Certified correlations of a spin-(½, ½, 1) Heisenberg strip with three sites, three squares and six pentagons per cell

Each cell n ∈ ℤ has spins aₙ, bₙ and cₙ of lengths ½, ½ and 1 (ħ = 1), and

H = Σₙ [aₙ·bₙ + aₙ·cₙ + cₙ·aₙ₊₂ + aₙ·bₙ₊₁ + bₙ·aₙ₊₁ + cₙ·cₙ₊₁].

Bound the mean of O = cₙ·cₙ₊₁, averaged over n, in every ground state, and then other correlations.

Bounds, including those on probabilities, are rounded outwards (lower ones down, upper ones up). Widths and probabilities come from the printed bounds.

The spectrum of O runs from −2 to 1. A matrix-product state of bond dimension χ = 48 has energy at most U = −3.0096 per cell. A ground state of H is a trial state for H + tΣₙO, so if that operator's energy is at least L(t), then t⟨O⟩ ≥ L(t) − U.

For t = 2, that operator is the sum of the translates of

K = −0.25 a₂·b₂ + 1.25 a₃·b₃ + a₂·c₂ + c₁·a₃ + a₂·b₃ + b₂·a₃ + 1.75 c₁·c₂ + 1.25 c₂·c₃.

The lowest sectors of K begin at −6.034 for total spin 0, −6.5502 for 1 and −6.314 for 2. So ⟨O⟩ ≥ (−6.551 + 3.0096)/2 ≥ −1.771.

For t = −1, take

K = 0.5 a₂·b₂ + 0.5 a₃·b₃ + a₂·c₂ + c₁·a₃ + a₂·b₃ + b₂·a₃.

The lowest sectors of K begin at −2.310 for total spin 0, −2.476 for 1 and −2.666 for 2. So ⟨O⟩ ≤ (−2.666 + 3.0096)/(−1) ≤ −0.343.

Averaged over translations, any state's density matrix on the consecutive sites c₁, a₂, b₂, c₂, a₃, b₃, c₃, a₄, b₄ (written c₁…b₄) has equal marginals on its first and last six spins. Minimizing the energy over all such matrices, at round values of t picked with hindsight from the optimization below, gives:

t | L(t) | ⟨O⟩
−2 | −3.202 | ≤ 0.097
−1 | −2.235 | ≤ −0.774
−0.5 | −2.532 | ≤ −0.955
2 | −6.010 | ≥ −1.501
5 | −10.384 | ≥ −1.475
10 | −17.820 | ≥ −1.482

With t optimized for each side, and shown rounded, the interval closes as follows. Each row rests on separate certificates, which are not printed. At infinite t, H drops out, which leaves a bound on O alone, such as an end of its spectrum. Widths are fractions of the operator's spectral range.

best cluster tried of each length, by L(0) | L(0) | best t (lower, upper) | ⟨O⟩ | width | time
c₁…b₃ | −3.986 | ∞, −0.8972 | −2 to −0.470 | 51% | 0.1 s
c₁…c₃ | −3.552 | ∞, −0.859 | −1.501 to −0.712 | 26% | 0.2 s
b₁…c₃ | −3.387 | 20, −0.81 | −1.495 to −0.780 | 24% | 0.4 s
c₁…b₄ | −3.192 | 5.24, −0.756 | −1.475 to −1.030 | 15% | 1 s

Without any U, c₁…b₄ allows −1.501 to 1; with U = −2.329 (χ = 1), −1.501 to −0.214; with U = −2.641 (χ = 2), −1.501 to −0.577; with U = −2.847 (χ = 4), −1.497 to −0.825; with U = −2.964 (χ = 8), −1.483 to −0.971.

The same method bounds other means. The last two columns, from the density matrix that gives L(0) and from the trial state, are uncertified.

operator | spectral range | proved on c₁…b₄ | width | at L(0) | trial state
aₙ·bₙ | 1 | −0.531 to 0.240 | 77% | −0.162 | −0.080
aₙ·cₙ | 1.5 | −0.773 to −0.158 | 41% | −0.483 | −0.501
cₙ·aₙ₊₂ | 1.5 | −0.773 to −0.158 | 41% | −0.483 | −0.501
aₙ·bₙ₊₁ | 1 | −0.600 to −0.079 | 52% | −0.353 | −0.338
bₙ·aₙ₊₁ | 1 | −0.600 to −0.079 | 52% | −0.353 | −0.339
cₙ·cₙ₊₁ | 3 | −1.475 to −1.030 | 15% | −1.357 | −1.251
bₙ·cₙ | 1.5 | −0.664 to 0.296 | 64% | −0.105 | −0.177
cₙ·aₙ₊₁ | 1.5 | 0.025 to 0.484 | 31% | 0.301 | 0.328
cₙ·bₙ₊₁ | 1.5 | −0.234 to 0.498 | 49% | 0.202 | 0.270

These averages over n have consequences. The spins aₙ and cₙ add up to ½ with mean probability 43.8 to 84.9%. The spins cₙ and aₙ₊₂ add up to ½ with mean probability 43.8 to 84.9%. The spins cₙ and cₙ₊₁ are entangled for at least some n, as −1.03 < −1, the limit for separable states. The signs of ⟨aₙ·bₙ⟩, ⟨bₙ·cₙ⟩ and ⟨cₙ·bₙ₊₁⟩ stay open.